The best order of 6 unequal ions in a linear harmonic trap

6 classical particles move on the x axis: 3 of kind A (charge q = 3, trap energy 1.5x²), 1 of kind B (charge q = 4, trap energy 0.5x²) and 2 of kind C (charge q = 4, trap energy 2x²). A pair at distance r adds qq′/r. Find the order in the ground state, and enclose its energy E₀.

Bounds, including the cost of other orders, are rounded outwards (lower ones down, upper ones up), and the closest rival's energy down and its slack up. Percentages come from the printed bounds.

Clusters first. Write each trap energy as kx²/2. The k total 18, so Lagrange's identity bounds the trap energy below by Σ_pairs kk′r²/36, and each pair can be minimized alone.
pair | number | energy | best r | minimum
AA | 3 | (1/4)r² + 9/r | 2.621 | 5.1512
AB | 3 | (1/12)r² + 12/r | 4.16 | 4.3267
AC | 6 | (1/3)r² + 12/r | 2.621 | 6.8683
BC | 2 | (1/9)r² + 16/r | 4.16 | 5.7690
CC | 1 | (4/9)r² + 16/r | 2.621 | 9.1577
So E₀ ≥ 90.33. The sum of a triple's three such pair energies has the minimum (certified as below) AAA 17.242 (×1), AAB 14.536 (×3), ACA 20.906 (×6), ACB 17.779 (×6), ACC 25.426 (×3), BCC 21.700 (×1). Each pair lies in 4 triples, and dividing the total by 4 gives E₀ ≥ 97.73. The 15 clusters of 4, divided by 6, give 103.49. The 6 clusters of 5, divided by 4, give 108.20.

In a fixed order each pair energy is convex in x′ − x, so it lies above its tangent at trial positions, a constant force qq′/r². The particles then decouple. With G the net force on one from the others, minimizing kx²/2 − Gx gives E ≥ E_trial − Σ (kx − G)²/(2k) for that whole order. Take AACCAB at −2.92, −1.64, −0.4, 0.94, 2.29, 4.6. For each later particle, a row gives the distance, the pair energy and the force on that particle.
A₁ | 1.28, 7.03125, 5.493 | 2.52, 4.7619, 1.89 | 3.86, 3.10881, 0.805 | 5.21, 1.72745, 0.332 | 7.52, 1.59574, 0.212
A₂ | 1.24, 9.67742, 7.804 | 2.58, 4.65116, 1.803 | 3.93, 2.29008, 0.583 | 6.24, 1.92308, 0.308
C₃ | 1.34, 11.9403, 8.911 | 2.69, 4.46097, 1.658 | 5, 3.2, 0.64
C₄ | 1.35, 8.88889, 6.584 | 3.66, 4.37158, 1.194
A₅ | 2.31, 5.19481, 2.249
particle | G | kx | slack
A₁ | −8.732 | −8.76 | 0.00013
A₂ | −5.005 | −4.92 | 0.0012
C₃ | −1.515 | −1.6 | 0.00090
C₄ | 3.741 | 3.76 | 4.5×10⁻⁵
A₅ | 6.908 | 6.87 | 0.00024
B₆ | 4.603 | 4.6 | 4.5×10⁻⁶
The rows' pair energies sum to 18.22515 + 18.54174 + 19.60127 + 13.26047 + 5.19481, and the trap adds 37.35735. The minimum for AACCAB is therefore in [112.1782, 112.1808].

trial for AACCAB | lower | upper | gap/E₀
equal spacing 1.5 from −3.25, matched to the equilibrium | 96 | 116 | 18%
equilibrium rounded to 0.1 | 111.79 | 112.24 | 0.40%
equilibrium rounded to 0.01 | 112.1782 | 112.1808 | 0.0023%
equilibrium rounded to 0.001 | 112.180466 | 112.180505 | 3.5×10⁻⁵%
Measured from the final upper bound, the cluster bounds leave 19%, 13%, 7.7% and 3.5%.

The closest rival, ACCAAB, taken at −2.88, −1.46, −0.11, 1.11, 2.33, 4.62, has the unbalanced forces 0.015, −0.073, −0.01, 0.094, −0.049, 0.004, so it can't go below its energy less its slack, 112.2503 − 0.0026 = 112.2477. Certifying all 30 orders (up to reflection) at their equilibria, in interval arithmetic, took 0.05 s. The table has the lowest 14 and the highest two.
rank | order | spacings | E, at least
1 | AACCAB | 1.28, 1.24, 1.34, 1.35, 2.31 | 112.180500
2 | ACCAAB | 1.42, 1.35, 1.22, 1.22, 2.29 | 112.2500
3 | ACACAB | 1.41, 1.23, 1.21, 1.35, 2.31 | 112.342
4 | AACACB | 1.27, 1.24, 1.21, 1.30, 2.49 | 112.587
5 | AAACCB | 1.27, 1.12, 1.20, 1.43, 2.50 | 112.659
6 | BAACAC | 2.29, 1.21, 1.22, 1.22, 1.35 | 112.745
7 | ACAACB | 1.41, 1.22, 1.09, 1.29, 2.48 | 112.772
8 | BACAAC | 2.30, 1.34, 1.20, 1.10, 1.34 | 112.861
9 | BAAACC | 2.28, 1.21, 1.10, 1.21, 1.48 | 112.883
10 | BCAAAC | 2.48, 1.29, 1.08, 1.09, 1.34 | 113.29
11 | AACCBA | 1.27, 1.23, 1.32, 1.51, 1.24 | 124.79
12 | ABACCA | 1.23, 1.37, 1.21, 1.34, 1.40 | 124.85
13 | ABCACA | 1.24, 1.50, 1.20, 1.21, 1.40 | 124.96
14 | ABACAC | 1.23, 1.37, 1.20, 1.21, 1.33 | 125.36
29 | AAABCC | 1.23, 1.07, 1.14, 1.25, 1.43 | 131.56
30 | CAABAC | 1.30, 1.06, 1.15, 1.13, 1.28 | 131.82
The first equilibrium's energy is at most 112.180501. So 112.180500 ≤ E₀ ≤ 112.180501, and the ground state is AACCAB. Any inequivalent order costs at least 0.069 more, about 0.062% of E₀.